Consistent marginals for the spin-1 XY chain with off-diagonal exchange

Each site n ∈ ℤ has a spin Sₙ of length 1 (ħ = 1), and

H = Σₙ [−SˣₙSˣₙ₊₁ − 0.25 SʸₙSʸₙ₊₁ + SᶻₙSˣₙ₊₁ + SˣₙSᶻₙ₊₁].

Bound the ground-state energy per site, e, by requiring a cluster's density matrix to look translation invariant.

Gaps and percentages come from the printed, rounded numbers, unless stated otherwise.

On S₁S₂S₃, sharing each term equally among its copies gives

K = −(1/2) (Sˣ₁Sˣ₂ + Sˣ₂Sˣ₃) − (1/8) (Sʸ₁Sʸ₂ + Sʸ₂Sʸ₃) + (1/2) (Sᶻ₁Sˣ₂ + Sˣ₁Sᶻ₂ + Sᶻ₂Sˣ₃ + Sˣ₂Sᶻ₃),

whose translates add up to H. The lowest of the 27 levels of K is −1.68061. The lowest is a root of 64λ⁴ − 193λ² + 8λ + 48. So e ≥ −1.6807 (bounds are verified and rounded outwards). Averaged over translations, the true state has the same reduced density matrix (marginal) on S₁S₂ and S₂S₃, and minimizing ⟨K⟩ under that condition raises the bound to −1.6693. To see what matters, each row below requires one more operator to have the same mean on all its copies in the cluster. Each was picked for its gain and simplicity, from up to 13 tried at that step. Any last rows that gained almost nothing are left out.

operator | copies' means in the previous optimal density matrix | e ≥ | part of the full gain so far | lost if only this row is dropped (from unrounded values)
(Sˣₙ)² | 0.858, 0.841, 0.858 | −1.6803 | 4% | 51%
SᶻₙSˣₙ₊₁ | −0.516, −0.483 | −1.6776 | 27% | 66%
SᶻₙSˣₙ₊₁ + SˣₙSᶻₙ₊₁ | −0.981, −1.004 | −1.6765 | 37% | 36%
(Sᶻₙ)²(Sˣₙ₊₁)² | 0.566, 0.585 | −1.6742 | 57% | 11%
(Sˣₙ)²(Sᶻₙ₊₁)² | 0.579, 0.556 | −1.6712 | 83% | 11%
(Sᶻₙ)² | 0.651, 0.645, 0.651 | −1.6709 | 86% | 2%

The multipliers of these conditions add terms that cancel between translates. Rounded, they give the certificate

K′ = −0.5 Sˣ₁Sˣ₂ − 0.5 Sˣ₂Sˣ₃ − 0.125 Sʸ₁Sʸ₂ − 0.125 Sʸ₂Sʸ₃ + 0.88 (Sᶻ₁Sˣ₂ + Sˣ₁Sᶻ₂) + 0.12 (Sᶻ₂Sˣ₃ + Sˣ₂Sᶻ₃) + 0.375 (Sˣ₁)² − 0.75 (Sˣ₂)² + 0.375 (Sˣ₃)² − 0.765 Sᶻ₁Sˣ₂ + 0.765 Sᶻ₂Sˣ₃ − 0.295 (Sᶻ₁)²(Sˣ₂)² + 0.295 (Sᶻ₂)²(Sˣ₃)² + 0.295 (Sˣ₁)²(Sᶻ₂)² − 0.295 (Sˣ₂)²(Sᶻ₃)² + 0.045 (Sᶻ₁)² − 0.09 (Sᶻ₂)² + 0.045 (Sᶻ₃)².

The lowest of the 27 levels of K′ is −1.67113. So e ≥ −1.6712. The last row's −1.6709 uses the multipliers before rounding, and the full −1.6693 uses all the conditions, in separate certificates.

Matrix-product states of bond dimension χ give e ≤ −1.6572 (χ = 2) and −1.6575 (χ = 4 to 32). The best product state found has −1.6180, so the correlation energy is about 0.0395. The table's three lower bounds impose no condition, equal means for the terms of H, and equal marginals. The gap from the third to −1.6575 is given relative to the correlation energy.

cluster | states | no condition | terms of H | marginals | gap | time
S₁S₂ | 9 | −1.827 | −1.827 | −1.827 | 429% | 0.01 s
S₁S₂S₃ | 27 | −1.6807 | −1.6807 | −1.6693 | 30% | 0.02 s
S₁…S₄ | 81 | −1.673 | −1.6625 | −1.66051 | 7.6% | 0.1 s

Hence −1.66051 ≤ e ≤ −1.6575. The lower bound comes from the marginals on S₁…S₄, by a separate certificate that is not printed. On S₁…S₄, operators outside H close 40% of the gap left at −1.6625.

uncertified mean | optimum on 3 spins | on 4 | trial state
SˣₙSˣₙ₊₁ | 0.654 | 0.671 | 0.679
SʸₙSʸₙ₊₁ | 0.112 | 0.101 | 0.090
SᶻₙSˣₙ₊₁ + SˣₙSᶻₙ₊₁ | −0.987 | −0.964 | −0.956
(Sˣₙ)² | 0.852 | 0.852 | 0.854
SᶻₙSˣₙ₊₁ | −0.494 | −0.482 | −0.478
(Sᶻₙ)²(Sˣₙ₊₁)² | 0.579 | 0.570 | 0.567
(Sˣₙ)²(Sᶻₙ₊₁)² | 0.579 | 0.570 | 0.567
(Sᶻₙ)² | 0.655 | 0.645 | 0.644

The optimum has entropy under 0.01 bits on S₁S₂S₃ but 1.15 on S₁S₂, a drop that no translation-invariant state can have. On S₁…S₄ the drop is 1.1 bits.

With coefficient g on O = SᶻₙSˣₙ₊₁ + SˣₙSᶻₙ₊₁, equal marginals within S₁…S₄ and freshly optimized trial states with χ ≤ 16 give:

g | e ≥ | e ≤ | product state | gap | ⟨O⟩ at the optimum | in the trial state
0.25 | −1.06677 | −1.06659 | −1.05902 | 2.4% | −0.466 | −0.466
0.5 | −1.22209 | −1.22160 | −1.20711 | 3.4% | −0.746 | −0.743
1 | −1.66051 | −1.6575 | −1.6180 | 7.6% | −0.964 | −0.956
1.5 | −2.1644 | −2.1551 | −2.0811 | 13% | −1.041 | −1.024
2 | −2.696 | −2.675 | −2.562 | 19% | −1.079 | −1.054